Combining N-representability conditions on a budget: 10 electrons in 8 orbitals of the molecule OCN1CO1

The molecule C₂H₅NO₂ (SMILES OCN1CO1, with its heavy atoms numbered from the left). Bond lengths in Å: C2–N 1.46; C2–H7, C4–H9 1.09. We keep 10 electrons in 8 localized RHF/6-31G orbitals, and freeze the other 30. Filled in the mean field: 1 = σ(C2–N), 2 = σ(C4–H9), 3 = σ(C2–H7), 4 = sp(N), 5 = p(O1). Empty: 6 = σ*(C2–N), 7 = σ*(C2–H7), 8 = σ*(C4–H9).

H = Σ h_pq E_pq + ½ Σ (pq|rs)(E_pq E_rs − δ_qr E_ps), where E_pq = a_p†a_q + b_p†b_q, and a and b annihilate up and down electrons. Our bounds are for this finite model, defined by these rounded integrals, with h_pq = h_qp, (pq|rs) = (qp|rs) = (rs|pq) and all others zero. Repulsion integrals under 10 were replaced by their mean field. All energies are in millihartree.
h11 = −4494, h22 = −3072, h33 = −3643, h44 = −3824, h55 = −3121, h66 = −3446, h77 = −2724, h88 = −2166, h12 = 35, h13 = −138, h14 = −143, h15 = 11, h16 = 152, h17 = −50, h18 = 5, h24 = −22, h25 = −3, h26 = −7, h28 = −225, h34 = −1, h35 = 5, h36 = −122, h37 = −316, h45 = −17, h46 = 104, h48 = 25, h56 = 81, h58 = 12, h67 = −36, h68 = −14
(11|11) = 761, (11|22) = 231, (11|33) = 403, (11|44) = 516, (11|55) = 279, (11|66) = 668, (11|77) = 400, (11|88) = 235, (22|22) = 705, (22|33) = 163, (22|44) = 265, (22|55) = 156, (22|66) = 220, (22|77) = 160, (22|88) = 646, (33|33) = 696, (33|44) = 268, (33|55) = 287, (33|66) = 436, (33|77) = 638, (33|88) = 163, (44|44) = 781, (44|55) = 196, (44|66) = 485, (44|77) = 261, (44|88) = 262, (55|55) = 752, (55|66) = 307, (55|77) = 286, (55|88) = 160, (66|66) = 648, (66|77) = 434, (66|88) = 222, (77|77) = 635, (77|88) = 161, (88|88) = 643
(13|13) = 15, (14|14) = 29, (16|16) = 169, (17|17) = 15, (28|28) = 159, (36|36) = 24, (37|37) = 159, (46|46) = 30, (56|56) = 14, (67|67) = 23
(11|13) = 16, (11|14) = 12, (11|15) = 10, (11|16) = −64, (11|18) = 21, (11|26) = 13, (11|28) = 36, (11|36) = 34, (11|37) = 92, (11|46) = −38, (11|48) = −11, (11|56) = −36, (11|67) = 13, (22|14) = −10, (22|16) = −34, (22|18) = −13, (22|24) = −11, (22|26) = −18, (22|28) = 11, (22|46) = 16, (22|48) = 14, (33|13) = 18, (33|16) = 86, (33|17) = 25, (33|28) = 18, (33|34) = −10, (33|36) = 10, (33|46) = −24, (33|56) = −16, (33|67) = 16, (44|14) = 32, (44|15) = 16, (44|16) = −141, (44|28) = 31, (44|36) = 22, (44|37) = 31, (44|48) = −30, (44|56) = −28, (44|67) = 11, (44|68) = −10, (55|14) = −11, (55|16) = 42, (55|28) = 22, (55|37) = 42, (55|46) = −15, (55|56) = 62, (55|58) = −12, (55|67) = −14, (66|13) = 13, (66|16) = −17, (66|18) = 18, (66|26) = 12, (66|28) = 32, (66|36) = 24, (66|37) = 107, (66|46) = −31, (66|48) = −12, (66|56) = −31, (77|13) = 11, (77|16) = 90, (77|17) = 19, (77|28) = 18, (77|37) = −12, (77|46) = −24, (77|56) = −15, (88|14) = −10, (88|16) = −34, (88|18) = −13, (88|24) = −10, (88|26) = −16, (88|28) = −11, (88|37) = 10, (88|46) = 14, (88|48) = 16
(13|17) = 13, (13|36) = 16, (13|67) = 15, (14|16) = −17, (14|46) = −21, (15|16) = −16, (16|37) = 39, (16|46) = −10, (17|36) = 14, (17|67) = 17, (36|67) = 20, (37|46) = −10

What is the best lower bound on the energy E of the lowest singlet that we can find, if the conditions that we add to P, Q and G may cost 6000 in all? The variational 2-RDM (two-electron reduced density matrix) lower bound, or bootstrap, is a semidefinite program. Its unknowns are the one- and two-body moments (expectation values), and it minimizes ⟨H⟩ under conditions that the true state meets. The moments that it finds, the minimizer, need not be those of any state. They can be taken real, and averaged over spin rotations. We start with the sum rules ⟨N⟩ = 10, ⟨E_pq N⟩ = 10⟨E_pq⟩ and ⟨S²⟩ = 0, and with ⟨O†O⟩ ≥ 0 for every O that removes two electrons (the P condition), adds two (Q) or moves one (G).

For orbital 1, say, α1 = a1†a1, β1 = b1†b1, α1′ = 1 − α1, n1 = E11, m1 = 2 − n1, S1 is its spin, and z1, s1 and d1 project on zero, single and double occupation. A configuration lists the number of electrons in each orbital. The upper bound comes from a truncated configuration-interaction (CI) trial state, here multireference CISD (up to two electrons moved from 22222000, 22022020 or 20222002), at −21691.683. Its main configurations, with their weights rounded down, are 22222000 97.4%, 22022020 0.80%, 20222002 0.77%, 02222200 0.70%, 12122110 0.09%, 12212200 0.04%. We build several such states with the help of full CI, which is affordable here, and pick one with a small error. Full CI also guides the search, by showing how much is left to gain. Numbers are computed in floating point unless they are called proved. Proved bounds are rounded outwards. Unproved energies and gains can be off by 1 in their last digit, as we round them so that they add up. Working uses the printed numbers, an expectation value given without working uses the unrounded moments, and a 0 may be a small number rounded.

P, Q and G give −21693.004, which leaves a gap of 1.321. We show a few of the moments, rounded, in units of 10⁻⁵. We mostly pick ones that differ a lot from the trial state's, or that a test below depends on.
moment | meaning | trial state | minimizer
d6 | σ*(C2–N) doubly occupied | 816 | 887
z3 | σ(C2–H7) empty | 833 | 903
m2n6 | holes in σ(C4–H9) times electrons in σ*(C2–N) | 30 | 2023
n6n8 | electrons in σ*(C2–N) times electrons in σ*(C4–H9) | 28 | 2101
S3·S6 | spin correlation of σ(C2–H7) and σ*(C2–N) | 25 | 35
E61² | a pair from σ(C2–N) to σ*(C2–N) | −16915 | −17436
E13E76 | electrons from σ(C2–H7) to σ(C2–N) and from σ*(C2–N) to σ*(C2–H7) | −1026 | −1302
Against the trial state, the minimizer changes the terms of H that move no electrons by +1.61. Among the others, it saves most on moving a pair from σ(C2–N) to σ*(C2–N) (−0.88), then a pair from σ(C2–H7) to σ*(C2–H7) (−0.85), then two electrons from σ(C2–N) and σ(C2–H7) to σ*(C2–N) and σ*(C2–H7) (−0.39).
With K = n6 + n7 + n8 electrons excited, ⟨K(K − 1)⟩/⟨K⟩ would be 1 for double excitations alone. It is 1.03 in the trial state and 1.95 in the minimizer, whose excitations come in larger bunches.

Erdahl's T1 condition is ⟨O†O + OO†⟩ ≥ 0 for any sum O of products of three annihilators. The three-body terms cancel. T2 is like T1, but for products of a creator followed by two annihilators. The negative eigenvalues of the whole T1 matrix, over spin orbitals, add up to −3351 in those units, with most weight on products of the orbitals 266 (13%), 118 (11%), 367 (10%) and 188 (9%). Those of T2 add up to −23018, led by 6†18 (8%), 1†26 (7%), 2†18 (5%) and 6†16 (5%).

To find the numbered tests, we scan thousands of simple inequalities at the minimizer, and pick a few that it breaks, favouring short ones with a large estimated gain.

(1) This tests the amplitude for moving two electrons from σ(C2–H7) and σ*(C2–N) to σ(C2–N) and σ*(C2–H7) with the T2 operators u = b3†a3a7, v = b3†a1a6 and w = b1†a3a6, writing (u,v) for ⟨u†v + vu†⟩.
(u,u) = ⟨α3β3′α7 + α3′β3α7′⟩ = ⟨½ m3 − z3 + ⅔ S3·S7⟩ = 0
(v,v) = ⟨α1β3′α6 + α1′β3α6′⟩ = ⟨½ m1 − ¼ m1m3 − ¼ m1n6 + ¼ m3n6 + ⅓ S1·S3 + ⅓ S1·S6 + ⅓ S3·S6⟩ = 26
(w,w) = ⟨β1′α3α6 + β1α3′α6′⟩ = ⟨½ m3 − ¼ m1m3 + ¼ m1n6 − ¼ m3n6 + ⅓ S1·S3 + ⅓ S1·S6 + ⅓ S3·S6⟩ = 1520
(u,v) = ⟨a3†a7†a6a1⟩ = ⟨⅙ E31E76 − ⅙ E71E36⟩ = −3
(u,w) = ⟨−a7†b1†b3a6⟩ = ⟨−⅓ E13E76 − ⅙ E73E16⟩ = 275
(v,w) = ⟨−a3†b3†b1a1⟩ = ⟨−½ E31²⟩ = −203
For O = 5u − 2v − w, (O,O) = 25(0) + 4(26) + 1520 − 20(−3) − 10(275) + 4(−203) = −1878, which is impossible. The trial state gives 243.

(2) The spin of σ*(C2–N) can couple to σ(C2–H7) only while that holds one electron, and S3·S6 is −¾ in a singlet and ¼ in a triplet. So S3·S6 ≤ ¼ s3.
⟨¼ s3 − S3·S6⟩ = ¼(58) − 35 = −20.5, which is impossible. The trial state gives 5.1.

(3) W = S3·S7 − 2 S3·S6 vanishes unless σ(C2–H7) has an unpaired electron. If only orbital 7 has one too, W ≥ −¾, and if only 6 has, W ≥ −½. If both have, W is −¼ in the quartet and ¼ ± ½√7 in the doublets. So, rounding down, W ≥ −(9/8) s3.
⟨(9/8) s3 + S3·S7 − 2 S3·S6⟩ = (9/8)(58) + (−43) − 2(35) ≈ −48, which is impossible. The trial state gives 36. Mixing in 48/84 ≈ 57% of the trial state would repair it, so alone it can close at most that much of the gap.

(4) This tests the amplitude for moving two electrons from σ(C2–H7) and σ*(C2–N) to σ(C2–N) and σ*(C2–H7) with the T2 operators u = b6†a1a6, v = b6†a3a7 and w = b7†a3a6.
(u,u) = ⟨α1α6β6′ + α1′α6′β6⟩ = ⟨½ n6 − d6 + ⅔ S1·S6⟩ = ½(1834) − 887 + ⅔(−35) ≈ 6.7
(v,v) = ⟨α3β6′α7 + α3′β6α7′⟩ = ⟨½ n7 + ¼ m3n6 − ¼ m3n7 − ¼ n6n7 + ⅓ S3·S6 + ⅓ S3·S7 + ⅓ S6·S7⟩ = ½(1860) + ¼(497) − ¼(3650) − ¼(409) + ⅓(35) + ⅓(−43) + ⅓(−41) ≈ 23.2
(w,w) = ⟨α3α6β7′ + α3′α6′β7⟩ = ⟨½ n6 − ¼ m3n6 + ¼ m3n7 − ¼ n6n7 + ⅓ S3·S6 + ⅓ S3·S7 + ⅓ S6·S7⟩ = ½(1834) − ¼(497) + ¼(3650) − ¼(409) + ⅓(35) + ⅓(−43) + ⅓(−41) ≈ 1587
(u,v) = ⟨a3†a7†a6a1⟩ = ⟨⅙ E31E76 − ⅙ E71E36⟩ = ⅙(−59) − ⅙(−42) ≈ −2.8
(u,w) = ⟨−a1†b7†b6a3⟩ = ⟨−⅓ E13E76 − ⅙ E73E16⟩ = −⅓(−1302) − ⅙(953) ≈ 275
(v,w) = ⟨−a7†b7†b6a6⟩ = ⟨−½ E76²⟩ = −½(400) = −200
For O = 5u − 2v − w, (O,O) = 25(6.7) + 4(23.2) + 1587 − 20(−2.8) − 10(275) + 4(−200) ≈ −1647, which is impossible. The trial state gives 374.

T2′ extends T2 by letting each of its two squares add its own single annihilators, on any of the same orbitals, to O. Braces limit O to some orbitals. Three sets in braces give the orbitals for each of O's three factors. Doublet or quartet limits O to that spin. We can ask that a few orbitals have a positive reduced density matrix, with only the electron numbers and spins that the other orbitals can complete. Its higher moments are new unknowns, shared with any other condition on those orbitals.
A condition's cost is its number of Lagrange multipliers: one for an equation or inequality, and r(r + 1)/2 for each spin block with r rows, which makes 6304 for P, Q and G. Its least eigenvalue is that of its matrix at the current minimizer, in the moments' units, with a row for each distinct product of operators. Its gain is the rise in the bound when we add it and solve again. A density matrix has a row for each allowed state. Higher moments are chosen to make the least eigenvalue as large as possible, even where kept conditions share them.
These are the candidates, each tried on its own. Some come from the tests. The others are of types drawn at random, with any orbitals picked from many choices for a large estimated gain, at this minimizer or at the one with another candidate added.
condition | cost | least eigenvalue | gain
(a) (3) alone | 1 | – | 0.038
(b) T2 on {1,3}†{1,3}{6,7} | 172 | −106 | 0.668
(c) doublet T1 on {1,6,8}{4,6,8}{1,2,4,8} | 595 | −191 | 0.038
(d) density matrix of {1,3,6,7} | 902 | −3.8 | 1.123
(e) T2 on {1,3,6,7}†{6,7}{1,3,6,7} | 1386 | −167 | 0.956
(f) density matrices of {1,2,6,8} and {1,4,6,8} | 1804 | −23 | 0.112
(g) T2′ on {1,3,6,7}†{1,3}{1,3,6,7} | 1806 | −206 | 0.999
(h) T1 on {1,3,4,6,7,8} | 2695 | −197 | 1.020

Do the gains add? We try some pairs.
conditions | cost | sum of their gains | gain together
(a) and (b) | 173 | 0.706 | 0.668
(a) and (c) | 596 | 0.076 | 0.065
(a) and (g) | 1807 | 1.037 | 0.999
(a) and (h) | 2696 | 1.058 | 1.020
(b) and (e) | 1558 | 1.624 | 0.956
(b) and (g) | 1978 | 1.667 | 0.999
(b) and (h) | 2867 | 1.688 | 1.024
(c) and (h) | 3290 | 1.058 | 1.047
(d) and (h) | 3597 | 2.143 | 1.152
(e) and (f) | 3190 | 1.068 | 1.116
(f) and (g) | 3610 | 1.111 | 1.137
(f) and (h) | 4499 | 1.132 | 1.098
Of these pairs, (d) and (h) overlap most, by 0.991. (e) and (f) help each other most, by 0.048.

These are all the combinations that fit the budget and leave no room for another candidate.
conditions | cost | sum of their gains | gain together
(a), (b), (c), (d), (e) and (f) | 4860 | 2.935 | 1.231
(a), (b), (c), (d), (e) and (g) | 4862 | 3.822 | 1.154
(a), (b), (c), (d), (e) and (h) | 5751 | 3.843 | 1.166
(a), (b), (c), (d), (f) and (g) | 5280 | 2.978 | 1.231
(a), (b), (c), (e), (f) and (g) | 5764 | 2.811 | 1.142
(a), (b), (c), (f) and (h) | 5267 | 1.876 | 1.114
(a), (b), (c), (g) and (h) | 5269 | 2.763 | 1.086
(a), (b), (d), (f) and (h) | 5574 | 2.961 | 1.233
(a), (b), (d), (g) and (h) | 5576 | 3.848 | 1.152
(a), (c), (d), (f) and (h) | 5997 | 2.331 | 1.235
(a), (c), (d), (g) and (h) | 5999 | 3.218 | 1.166
(a), (d), (e), (f) and (g) | 5899 | 3.228 | 1.231
(a), (e), (f) and (h) | 5886 | 2.126 | 1.147
(a), (e), (g) and (h) | 5888 | 3.013 | 1.061
We keep (a), (c), (d), (f) and (h). Adding up the separate gains would have chosen (a), (b), (d), (g) and (h), and lost 0.083.

The gap is now 0.086. What is still wrong with the minimizer?
moment | meaning | trial state | minimizer
m2m3 | holes in σ(C4–H9) times holes in σ(C2–H7) | 28 | 7
m5n7 | holes in p(O1) times electrons in σ*(C2–H7) | 0 | 15
m5n8 | holes in p(O1) times electrons in σ*(C4–H9) | 0 | 16
E61E73 | electrons from σ(C2–N) to σ*(C2–N) and from σ(C2–H7) to σ*(C2–H7) | −5063 | −5152
E62E78 | electrons from σ(C4–H9) to σ*(C2–N) and from σ*(C4–H9) to σ*(C2–H7) | 0 | 8
Against the trial state, the minimizer changes the terms of H that move no electrons by +0.264. Among the others, it saves most on moving two electrons from σ(C2–N) and σ(C2–H7) to σ*(C2–N) and σ*(C2–H7) (−0.066), then an electron from σ(C2–H7) to σ*(C2–H7) (−0.052), then a pair from σ(C2–H7) to σ*(C2–H7) (−0.039).

The negative eigenvalues of T1 add up to −120, led by 238 (18%), 367 (12%), 128 (9%) and 167 (8%). Those of T2 add up to −841, led by 3†57 (4%), 7†28 (4%), 2†58 (3%) and 5†24 (3%).

(5) This tests the amplitude for moving two electrons from σ(C4–H9) and σ*(C4–H9) to σ*(C2–N) and σ*(C2–H7) with the T2 operators u = b7†a2a8 and v = b8†a6a8.
(u,u) = ⟨α2β7′α8 + α2′β7α8′⟩ = ⟨½ n8 + ¼ m2n7 − ¼ m2n8 − ¼ n7n8 + ⅓ S2·S7 + ⅓ S2·S8 + ⅓ S7·S8⟩ = ½(1596) + ¼(20) − ¼(3183) − ¼(32) + ⅓(1) + ⅓(−1) + ⅓(−2) ≈ −1.4, which is already impossible
(v,v) = ⟨α6α8β8′ + α6′α8′β8⟩ = ⟨½ n8 − d8 + ⅔ S6·S8⟩ = ½(1596) − 796 + ⅔(−1) ≈ 1.3
(u,v) = ⟨−a6†b7†b8a2⟩ = ⟨−⅓ E62E78 − ⅙ E72E68⟩ = −⅓(8) − ⅙(−4) = −2
For O = 2u + v, (O,O) = 4(−1.4) + 1.3 + 4(−2) = −12.3, which is impossible. The trial state gives 4.6.

(6) An odd number of electrons in σ(C2–H7), p(O1), σ*(C2–N) and σ*(C2–H7) leaves a net spin. With Y = m3 + m5 − n6 − n7 + 1 and T = S3 + S5 + S6 + S7, Y + 2Tz is odd, so its square is at least 1, and averaging over rotations gives 3Y² + 4T² ≥ 3.
⟨Y²⟩ = ⟨1 + 3 m3 + 3 m5 − n6 − n7 + 2 z3 + 2 z5 + 2 d6 + 2 d7 + 2 m3m5 − 2 m3n6 − 2 m3n7 − 2 m5n6 − 2 m5n7 + 2 n6n7⟩ = 99863
⟨T²⟩ = ⟨¾ s3 + ¾ s5 + ¾ s6 + ¾ s7 + 2 S3·S5 + 2 S3·S6 + 2 S3·S7 + 2 S5·S6 + 2 S5·S7 + 2 S6·S7⟩ = 101
⟨3Y² + 4T² − 3⟩ = 3(99863) + 4(101) − 300000 = −7, which is impossible. The trial state gives 0.4.

Leaving out each addition in turn would lose 0.000, 0.002, 0.137, 0.069 and 0.004. So (3) could now be dropped. For comparison, P, Q and G would leave 0.163 with all of T1 at a cost of 15792, or 0.025 with all of T2′ at a cost of 164856.

For the conditions that we kept, the Lagrange multipliers write H as a constant plus terms with nonnegative expectation values (a sum-of-squares certificate, too long to print). Rounding them and the trial state, checking in exact arithmetic and rounding the result outwards proves −21691.771 ≤ E ≤ −21691.683.
Evaluating the certificate in the trial state shows where the remaining gap is, rounded so as to add up: 0.004 in P, 0.007 in Q, 0.051 in G, 0.008 in the density matrix of {1,3,6,7}, 0.011 in the density matrices of {1,2,6,8} and {1,4,6,8} and 0.005 in T1 on {1,3,4,6,7,8}. The other conditions have under 0.001 each. Full CI gives −21691.706, so 0.023 of the gap is the trial state's own error.